The spinless Salpeter equation for a particle of mass 1 in the cut-off Coulomb potential

In the continuum in three dimensions (ħ = c = 1), H = √(p² + 1) + V(r), with V = −2/(r + 10). Bound the lowest level E for ℓ = 0, 1 and 3. Gaps are relative to the binding energy below 1.

Bounds are rounded outwards (lower ones down, upper ones up). Gaps and other percentages come from the printed numbers.

Two local substitutes for the root give lower bounds. One is Herbst's inequality, which in the sector ℓ is |p| ≥ C/r with C = 2Γ(ℓ/2 + 1)²/Γ(ℓ/2 + ½)². It's applied after √(p² + 1) ≥ s|p| + √(1 − s²) for any s in [0, 1]. The other uses that the square root is operator monotone: for any φ(r), 1 + p² ≥ M = 1 + φ′ + (2ℓ + 2)φ/r − φ², so H ≥ V + √M if M ≥ 0. From above, the root lies below each tangent (1 + p² + μ²)/(2μ), which gives a Schrödinger operator, and Ritz's method can take it exactly in momentum space. All bounds are proved in interval arithmetic. Brackets show the gap to the best bound on the other side.

For ℓ = 0, where the binding energy is about 0.103 (uncertified):
- With C = 2/π and s = 0.19, V + 0.19C/r ≥ −0.1138, with its minimum at r ≈ 3.3, and the mass adds about 0.98178, so E ≥ 0.867 (29%).
- φ = 0.38r/(5 + r) gives M = 1 + 1.14/(5 + r) − 0.38r/(5 + r)² − 0.1444r²/(5 + r)² and E ≥ 0.8956 (1.2%), tightest at r ≈ 5.5.
- φ = 0.282r/(5 + r) + 0.01229r e^(−0.05r) gives M = 1 + 0.03687e^(−0.05r) − 0.0006145r e^(−0.05r) − 0.0001510441r²e^(−0.1r) + 0.846/(5 + r) − 0.00693156r²e^(−0.05r)/(5 + r) − 0.282r/(5 + r)² − 0.079524r²/(5 + r)² and E ≥ 0.896760 (0.073%), tightest at r ≈ 3.2 and 8.7.
- The best φ solves a Klein–Gordon problem: a validated node count shows 1 + p² ≥ max(0.8968273 − V, 0)², so E ≥ 0.8968273 (0.0073%).
- The nonrelativistic tangent μ = 1 adds 1 to the level of p²/2 + V, at most −0.10267970, so E ≤ 0.8973203 (0.48%).
- The tangent μ = 1.022 adds about 1.00023679 to the level of p²/2.044 + V, at most −0.10316200, so E ≤ 0.8970748 (0.24%).
- The radial function e^(−0.22r) has ⟨V⟩ ≈ −0.12479637 and ⟨p²⟩ = 0.0484, so Jensen's inequality would put its kinetic term below 1.02391406. Its momentum density, ∝ p²/(p² + 0.0484)⁴, gives about 1.02324765, so E ≤ 0.8984513 (1.6%).
- Polynomials of 4, 6 and 8 terms times e^(−0.4r) give E ≤ 0.896835205, 0.896834853 and 0.896834852 (1.4 s).
So 0.8968273 ≤ E ≤ 0.896834852, a gap of 0.0073%. The last Ritz step gained under 0.1% of that.

For ℓ = 1, where the binding energy is about 0.0759 (uncertified):
- With C = π/2 and s = 0.22, V + 0.22C/r ≥ −0.06829, with its minimum at r ≈ 7.1, and the mass adds about 0.97550, so E ≥ 0.9072 (22%).
- φ = 0.27r/(2 + r) gives M = 1 + 1.35/(2 + r) − 0.27r/(2 + r)² − 0.0729r²/(2 + r)² and E ≥ 0.9212 (3.9%), tightest at r ≈ 9.4.
- φ = 0.08r/(2 + r) + 0.02502r e^(−0.05r) gives M = 1 + 0.1251e^(−0.05r) − 0.001251r e^(−0.05r) − 0.0006260004r²e^(−0.1r) + 0.4/(2 + r) − 0.0040032r²e^(−0.05r)/(2 + r) − 0.08r/(2 + r)² − 0.0064r²/(2 + r)² and E ≥ 0.92380 (0.46%), tightest at r ≈ 4.3 and 12.
- The best φ gives E ≥ 0.9241438 (0.0045%).
- The nonrelativistic tangent μ = 1 adds 1 to the level of p²/2 + V, at most −0.07538488, so E ≤ 0.9246152 (0.62%).
- The tangent μ = 1.024 adds 1.00028125 to the level of p²/2.048 + V, at most −0.07595582, so E ≤ 0.9243255 (0.24%).
- The radial function r e^(−0.22r) has ⟨V⟩ ≈ −0.09867147 and ⟨p²⟩ = 0.0484, so Jensen's inequality would put its kinetic term below 1.02391406. Its momentum density, ∝ p⁴/(p² + 0.0484)⁶, gives about 1.02359726, so E ≤ 0.9249258 (1.0%).
- Polynomials of 4, 6 and 8 terms times r e^(−0.4r) give E ≤ 0.924147858, 0.924147189 and 0.924147189 (1.6 s).
So 0.9241438 ≤ E ≤ 0.924147189, a gap of 0.0045%. The last Ritz step gained under 0.1% of that.

For ℓ = 3, where the binding energy is about 0.0454 (uncertified):
- With C = 9π/8 and s = 0.22, V + 0.22C/r ≥ −0.02835, with its minimum at r ≈ 17, and the mass adds about 0.97550, so E ≥ 0.9471 (16%).
- φ = 0.27r/(5 + r) gives M = 1 + 2.43/(5 + r) − 0.27r/(5 + r)² − 0.0729r²/(5 + r)² and E ≥ 0.95406 (1.1%), tightest at r ≈ 21.
- φ = 0.427r/(5 + r) − 0.13325r/√(25 + r²) gives M = 1 − 1.19925/√(25 + r²) + 3.843/(5 + r) − 0.0177555625r²/(25 + r²) + 0.1137955r²/((5 + r)√(25 + r²)) − 0.427r/(5 + r)² − 0.182329r²/(5 + r)² + 0.13325r²/(25 + r²)^(3/2) and E ≥ 0.954548 (0.025%), tightest at r ≈ 12 and 22.
- The best φ gives E ≥ 0.95455851 (0.0016%).
- The nonrelativistic tangent μ = 1 adds 1 to the level of p²/2 + V, at most −0.045113170, so E ≤ 0.95488683 (0.72%).
- The tangent μ = 1.022 adds about 1.000236791 to the level of p²/2.044 + V, at most −0.045588850, so E ≤ 0.95464795 (0.20%).
- The radial function r³ e^(−0.21r) has ⟨V⟩ ≈ −0.066922765 and ⟨p²⟩ = 0.0441, so Jensen's inequality would put its kinetic term below 1.021812116. Its momentum density, ∝ p⁸/(p² + 0.0441)¹⁰, gives about 1.021687549, so E ≤ 0.95476479 (0.45%).
- Polynomials of 4, 6 and 8 terms times r³ e^(−0.3r) give E ≤ 0.9545592574, 0.9545592557 and 0.9545592557 (1.3 s).
So 0.95455851 ≤ E ≤ 0.9545592557, a gap of 0.0016%. The last Ritz step gained under 0.1% of that.

The step from ℓ = 0 to ℓ = 1 is therefore between 0.027308 and 0.027320.